Two-dimensional CN¹²⁺ at a bond length of 0.5, odd in x: a lower bound from the local energy, built term by term

An electron moves in the xz plane around two fixed nuclei on the z axis: A, of charge 7, at z = −0.25, and B, of charge 6, at z = 0.25. Its distances are a from A and b from B. E is the lowest level that is odd in x. In atomic units, without the constant Coulomb energy between A and B,
  H = −∇²/2 + V, with V = −7/a − 6/b.
A large variational calculation gives E ≈ −23.2080 (computed), and the continuum for this symmetry starts at 0. The task is to prove a lower bound without a basis set.

The configurations are |a − b| ≤ 0.5 ≤ a + b. Let c = (a² + b² − 0.25)/(2ab), the cosine of the angle between the directions to A and B. The lowest state is unique and has no nodes beyond those that its symmetry forces, so it is χ times a function of a and b, where χ = x. As ∇²χ = 0, ∇²(χf) = χΔf, where Δf = ∇²f + 2∇χ·∇f/χ. Then
  |∇a|² = 1, |∇b|² = 1, ∇a·∇b = c, Δa = 3/a, Δb = 3/b.

The local energy of φ = χ exp(−S) is
  W = Hφ/φ = V + ΔS/2 − |∇S|²/2.
For any state ψ of this form, integration by parts gives ⟨ψ|H − W|ψ⟩ = ∫|∇ψ − ψ∇φ/φ|²/2 ≥ 0, so E ≥ inf W (Barta's inequality). Here S must be finite inside the region. It may have cusps, but no kink across a line, which would add a delta function to W. W is concave in the coefficients of S, so optimizing them is a convex problem with one constraint for each configuration, and only a few constraints are active. Adding a multiple of f to S changes W at the rate Δf/2 − ∇S·∇f. It can raise the best bound by at most its coefficient times the sum of these rates, weighted by the active constraints' Lagrange multipliers. Limits are for ε → 0⁺. Where W diverges, the constraint is that its leading coefficient is not negative, and the rates are those of that coefficient. The rates use the printed coefficients. Multipliers and optimized values are only computed. The multipliers add up to 1, apart from those where W diverges, and negligible ones are left out. “Proved” means that W ≥ the bound, with its denominators cleared, was verified rigorously for all configurations by Bernstein subdivision. Proved bounds are rounded down, and the gaps and their percentages come from the bounds and E as printed.

Start with S = αa + βb, for which
  W = (3α − 14)/(2a) + 3(β − 4)/(2b) − α²/2 − β²/2 − αβc.
With β = 4 and α = 4.7, E ≥ −37.9 is proved, which leaves a gap of 15 to the computed E.
At the optimum, the active constraints are:
  (1) a = 0.5, b = 1 (on the axis, on the side of A): W = −α²/2 − αβ − β²/2 + 3α + 3β/2 − 20, multiplier 1
  (2) a = 0.5 + ε, b = ε (at B): εW → 3β/2 − 6, multiplier 4.8
  (3) a = ε, b = 0.5 + ε (at A): εW → 3α/2 − 7, multiplier 3.8
Constraint (1) lies on a = b − 0.5, where
  W = 3(β − 4)/(2b) − (α + β)²/2 + (3α − 14)/(2b − 1).

Each new term comes from a scan of simple ones, with constants sized from the variational wave function. Every candidate in turn is added, with all the coefficients roughly optimized, and one is picked by how much of the gap it closes, with a penalty for a long Δf. The other candidates shown are sampled afterwards, favouring those that gain, but leaving out any that beat it or nearly tie. Pairs of the candidates shown are tried too, though some may be skipped. A pair is kept only if it looks clearly better than those tried that include the term picked and have no tiny coefficient. The search also tries dropping a term that it added earlier, or changing any constant in it. These tries are reported only when they are adopted.

Round 1. About 50 candidates are tried for a term γf, including these:
  f = ln(1.5 + a − b), Δf = 3/(a(1.5 + a − b)) − 3/(b(1.5 + a − b)) + 2(c − 1)/(1.5 + a − b)².
  f = a/(0.5 + b), Δf = 3/(a(0.5 + b)) − 3a/(b(0.5 + b)²) − 2c/(0.5 + b)² + 2a/(0.5 + b)³.
  f = ln(0.5 + b), Δf = 3/(b(0.5 + b)) − 1/(0.5 + b)².
  f = ln(a + b), Δf = 3/(a(a + b)) + 3/(b(a + b)) − 2(1 + c)/(a + b)².
  f = (a − b)⁵, Δf = 15(a − b)⁴/a − 15(a − b)⁴/b + 40(1 − c)(a − b)³.
  f = (a − b)², Δf = 16 − 6a/b − 6b/a − 4c.
With all the coefficients optimized again:
  f | rates at (1), (2), (3) | weighted sum | best γ | bound
  ln(1.5 + a − b) | 1.5, −0.75, 1.5 | 3.6 | 6.9 | −24.9
  a/(0.5 + b) | −2.5, −3, 1.5 | −11 | −2.4 | −31.9
  ln(0.5 + b) | −5.0, 3, 0 | 9.4 | no gain (meaning under about 1% of what is left to gain)
  ln(a + b) | −9.5, 3, 3 | 16 | no gain
  (a − b)⁵ | 0.47, −0.47, 0.47 | 0 | no gain
  (a − b)² | −1.5, −1.5, −1.5 | −14 | −1.5 | −23.9
Keep (a − b)², so that S = αa + βb + γ(a − b)².
With γ = −1.5, β = 2.65 and α = 3.55, E ≥ −23.89 is proved, which leaves a gap of 0.68.
At the optimum, the active constraints are:
  (1) a = 0.269, b = 0.527 (on the side of A): multiplier 0.81
  (2) a = 0.606, b = 0.195 (on the side of B): multiplier 0.19

Round 2. About 50 candidates are tried for a term δf, including these:
  f = ln(1 − a + b), Δf = −3/(a(1 − a + b)) + 3/(b(1 − a + b)) + 2(c − 1)/(1 − a + b)².
  f = ln(a + b).
  f = ln(2 + a² + b²), Δf = (33 + 8a² + 8b²)/(2 + a² + b²)².
  f = a²/(0.5 + a), Δf = 8/(0.5 + a) − 7a/(0.5 + a)² + 2a²/(0.5 + a)³.
  f = (a − b)⁶, Δf = 18(a − b)⁵/a − 18(a − b)⁵/b + 60(1 − c)(a − b)⁴.
  f = ln(0.3 + a + b), Δf = 3/(a(0.3 + a + b)) + 3/(b(0.3 + a + b)) − 2(1 + c)/(0.3 + a + b)².
  f = ln(0.7 − a + b), Δf = −3/(a(0.7 − a + b)) + 3/(b(0.7 − a + b)) + 2(c − 1)/(0.7 − a + b)².
With all the coefficients optimized again:
  f | rates at (1), (2) | weighted sum | best δ | bound
  ln(1 − a + b) | −1.3, 7.0 | 0.28 | 0.48 | −23.81
  ln(a + b) | −2.1, −2.7 | −2.2 | −0.15 | −23.55
  ln(2 + a² + b²) | 0.57, −0.20 | 0.42 | 0.84 | −23.52
  a²/(0.5 + a) | 0.89, −1.7 | 0.40 | 0.64 | −23.68
  (a − b)⁶ | 0.078, −0.036 | 0.056 | 0.17 | −23.86
  ln(0.3 + a + b) | −1.1, −1.5 | −1.2 | −0.32 | −23.49
  ln(0.7 − a + b) | −1.9, 12 | 0.74 | 0.10 | −23.84
Keep ln(0.3 + a + b), so that S = αa + βb + γ(a − b)² + δ ln(0.3 + a + b).
With δ = −0.32, γ = −1.5, β = 2.923 and α = 3.85, E ≥ −23.51 is proved, which leaves a gap of 0.30.
At the optimum, the active constraints are:
  (1) a = 0.331, b = 0.588 (on the side of A): multiplier 0.59
  (2) a = 0.663, b = 0.252 (on the side of B): multiplier 0.28
  (3) a = 0.122, b = 0.378 (between A and B, on the side of A): multiplier 0.13
Constraint (3) lies on a = 0.25 + 0.5ℓ, b = 0.25 − 0.5ℓ for some ℓ, where
  W = 4γ + (12α + 15δ − 56)/(2(1 + 2ℓ)) + 12γℓ/(1 + 2ℓ) + 3(4β + 5δ − 16)/(2(1 − 2ℓ)) − 12γℓ/(1 − 2ℓ) − (α − β + 4γℓ)²/2.

Round 3. About 45 candidates are tried for a term ηf, including these:
  f = ab/(a + b), Δf = −(ab − 6a⁴ − 6a³b − 6ab³ − 6b⁴)/(2ab(a + b)³).
  f = ln(1 + a − b), Δf = 3/(a(1 + a − b)) − 3/(b(1 + a − b)) + 2(c − 1)/(1 + a − b)².
  f = (a − b)³, Δf = −9a²/b + 39a + 9b²/a − 39b − 12ac + 12bc.
  f = b²/(0.1 + b²), Δf = 80/(1 + 10b²)³.
With all the coefficients optimized again:
  f | rates at (1), (2), (3) | weighted sum | best η | bound
  ab/(a + b) | −0.87, −0.41, 4.0 | −0.11 | no gain
  ln(1 + a − b) | 0.24, −2.5, 0.96 | −0.43 | −0.57 | −23.300
  (a − b)³ | −0.57, −1.1, −2.4 | −0.96 | −0.26 | −23.362
  b²/(0.1 + b²) | −2.0, −1.5, 5.9 | −0.83 | no gain
Keep ln(1 + a − b), so that S = αa + βb + γ(a − b)² + δ ln(0.3 + a + b) + η ln(1 + a − b).
With η = −0.57, δ = −0.33, γ = −1.831, β = 2.36 and α = 4.389, E ≥ −23.303 is proved, which leaves a gap of 0.095.
At the optimum, the active constraints are:
  (1) a = 0.34, b = 0.58 (on the side of A): multiplier 0.79
  (2) a = 0.6, b = 0.32 (on the side of B): multiplier 0.11
  (3) a = 0.39, b = 0.11 (between A and B, on the side of B): multiplier 0.1
  (4) a = ε, b = 0.5 + ε (at A): εW → 3α/2 − 3γ/2 + 15δ/8 + 3η − 7, multiplier 0.28

Round 4. About 40 candidates are tried for a term ζf, including these:
  f = b²/(1 + b²), Δf = 8/(1 + b²)³.
  f = (a − b)⁵.
  f = ln(0.2 + ab), Δf = −5(1 − 16a² − 16b² − 40a³b − 40ab³)/(4ab(1 + 5ab)²).
  f = b²/(0.3 + b²), Δf = 720/(3 + 10b²)³.
  f = ln(0.05 + (a − b)²), Δf = 6(a − b)/(a(0.05 + (a − b)²)) − 6(a − b)/(b(0.05 + (a − b)²)) + 4(1 − c)/(0.05 + (a − b)²) + 8(a − b)²(c − 1)/(0.05 + (a − b)²)².
With all the coefficients optimized again:
  f | rates at (1), (2), (3), (4) | weighted sum | best ζ | bound
  b²/(1 + b²) | −1.0, 0.34, 3.7, 0 | −0.38 | no gain
  (a − b)⁵ | −0.12, 0.14, 0.63, 0.47 | 0.12 | 0.39 | −23.274
  ln(0.2 + ab) | −3.34, −3.03, 17.8, 3.75 | −0.14 | −0.024 | −23.298
  b²/(0.3 + b²) | −2.2, −0.43, 11, 0 | −0.69 | no gain
  ln(0.05 + (a − b)²) | −3.8, −9.3, −42, −5 | −9.6 | −0.0047 | −23.263
Keep ln(0.05 + (a − b)²), so that S = αa + βb + γ(a − b)² + δ ln(0.3 + a + b) + η ln(1 + a − b) + ζ ln(0.05 + (a − b)²).
With ζ = −0.005, η = −0.47, δ = −0.334, γ = −1.719, β = 2.46 and α = 4.289, E ≥ −23.266 is proved, which leaves a gap of 0.058.
At the optimum, the active constraints are:
  (1) a = 0.324, b = 0.598 (on the side of A): multiplier 0.513
  (2) a = 0.441, b = 0.474 (on the side of A): multiplier 0.39
  (3) a = 0.415, b = 0.085 (between A and B, on the side of B): multiplier 0.07
  (4) a = 0.115, b = 0.385 (between A and B, on the side of A): multiplier 0.02
  (5) a = 0.2, b = 0.7 (on the axis, on the side of A): multiplier 0.007
  (6) a = ε, b = 0.5 + ε (at A): εW → 3α/2 − 3γ/2 + 15δ/8 − 5ζ + 3η − 7, multiplier 0.24

Round 5. About 40 candidates are tried for a term κf, including these:
  f = 1/(a + b), Δf = −3/(a(a + b)²) − 3/(b(a + b)²) + 4(1 + c)/(a + b)³.
  f = b²/(0.3 + b²).
  f = ln(0.1 + a²), Δf = 8/(0.1 + a²) − 4a²/(0.1 + a²)².
  f = (a − b)⁵.
  f = (a − b)³.
  f = ln(0.7 − a + b).
  f = b/(0.1 + a), Δf = 3/(b(0.1 + a)) − 3b/(a(0.1 + a)²) − 2c/(0.1 + a)² + 2b/(0.1 + a)³.
With all the coefficients optimized again:
  f | rates at (1), (2), (3), (4), (5), (6) | weighted sum | best κ | bound
  1/(a + b) | 6.9, 6.2, −85, −68, 8.9, −6 | −2.7 | −0.0059 | −23.252
  b²/(0.3 + b²) | −2.3, −1.7, 12, 6.8, −3.4, 0 | −0.89 | no gain
  ln(0.1 + a²) | −2.4, −4.9, 14, 28, 6.8, 0 | −1.6 | no gain
  (a − b)⁵ | −0.16, −0.00043, 0.75, −0.67, 1.7, 0.47 | 0.082 | 0.39 | −23.244
  (a − b)³ | −0.51, −0.12, 0.15, −2.3, 4.0, 1.1 | −0.052 | −0.031 | −23.263
  ln(0.7 − a + b) | −1.5, −0.54, 17, −6.5, −4.5, −1.3 | −0.26 | −0.034 | −23.260
  b/(0.1 + a) | 3.1, 2.1, 35, 1.6, −8.9, −75 | −13 | no gain
Keep (a − b)⁵, so that S = αa + βb + γ(a − b)² + δ ln(0.3 + a + b) + η ln(1 + a − b) + ζ ln(0.05 + (a − b)²) + κ(a − b)⁵.
With κ = 0.4, ζ = −0.0034, η = −0.76, δ = −0.334, γ = −1.879, β = 2.15 and α = 4.594, E ≥ −23.245 is proved, which leaves a gap of 0.037.
At the optimum, the active constraints are:
  (1) a = 0.603, b = 0.317 (on the side of B): multiplier 0.46
  (2) a = 0.467, b = 0.453 (on the side of B): multiplier 0.42
  (3) a = 0.075, b = 0.425 (between A and B, on the side of A): multiplier 0.09
  (4) a = 0.29, b = 0.64 (on the side of A): multiplier 0.02
  (5) a = 0.2, b = 0.7 (on the axis, on the side of A): multiplier 0.01

Round 6. Try other constants in the term ln(0.05 + (a − b)²), written as ln((a − b)² + k):
  k = 0.01: −23.262
  k = 0.02: −23.255
  k = 0.1: −23.234
  k = 0.3: −23.230
Keep k = 0.3, so that S = αa + βb + γ(a − b)² + δ ln(0.3 + a + b) + η ln(1 + a − b) + ζ ln(0.3 + (a − b)²) + κ(a − b)⁵.
With κ = 0.31, ζ = −0.044, η = −0.671, δ = −0.335, γ = −1.748, β = 2.2403 and α = 4.5026, E ≥ −23.231 is proved, which leaves a gap of 0.023.
At the optimum, the active constraints are:
  (1) a = 0.35, b = 0.57 (on the side of A): multiplier 0.4492
  (2) a = 0.57, b = 0.35 (on the side of B): multiplier 0.38
  (3) a = 0.14, b = 0.36 (between A and B, on the side of A): multiplier 0.09
  (4) a = 0.46, b = 0.47 (on the side of A): multiplier 0.08
  (5) a = 0.2, b = 0.7 (on the axis, on the side of A): multiplier 0.0008
  (6) a = ε, b = 0.5 + ε (at A): εW → 3α/2 − 3γ/2 + 15δ/8 − 30ζ/11 + 3η + 15κ/32 − 7, multiplier 0.33
  (7) a = 0.5 + ε, b = ε (at B): εW → 3β/2 − 3γ/2 + 15δ/8 − 30ζ/11 − η − 15κ/32 − 6, multiplier 0.24

Round 7. About 35 candidates are tried for a term νf, including these:
  f = 1/(a² + b²), Δf = −2/(a² + b²)³.
  f = (a − b)³.
  f = 1/(a + b).
  f = ln(0.05 + (a − b)²).
With all the coefficients optimized again:
  f | best ν | bound
  1/(a² + b²) | no gain
  (a − b)³ | −0.048 | −23.2255
  1/(a + b) | −0.0059 | −23.2187
  ln(0.05 + (a − b)²) | −0.00037 | −23.2294
Keep 1/(a + b), so that S = αa + βb + γ(a − b)² + δ ln(0.3 + a + b) + η ln(1 + a − b) + ζ ln(0.3 + (a − b)²) + κ(a − b)⁵ + ν/(a + b).
With ν = −0.006, κ = 0.31, ζ = −0.044, η = −0.671, δ = −0.371, γ = −1.7474, β = 2.2634 and α = 4.5256, E ≥ −23.2191 is proved, which leaves a gap of 0.011.

In all, S = 4.5256a + 2.2634b − 1.7474(a − b)² − 0.371 ln(0.3 + a + b) − 0.671 ln(1 + a − b) − 0.044 ln(0.3 + (a − b)²) + 0.31(a − b)⁵ − 0.006/(a + b)
gives E ≥ −23.2191. The gap is 0.076% of the first one, and 0.048% of the binding energy. Optimized, all the terms give −23.2187, and leaving out one that was added earlier would give:
  without (a − b)²: −23.55
  without ln(0.3 + a + b): −23.359
  without ln(1 + a − b): −23.324
  without ln(0.3 + (a − b)²): −23.263
  without (a − b)⁵: −23.260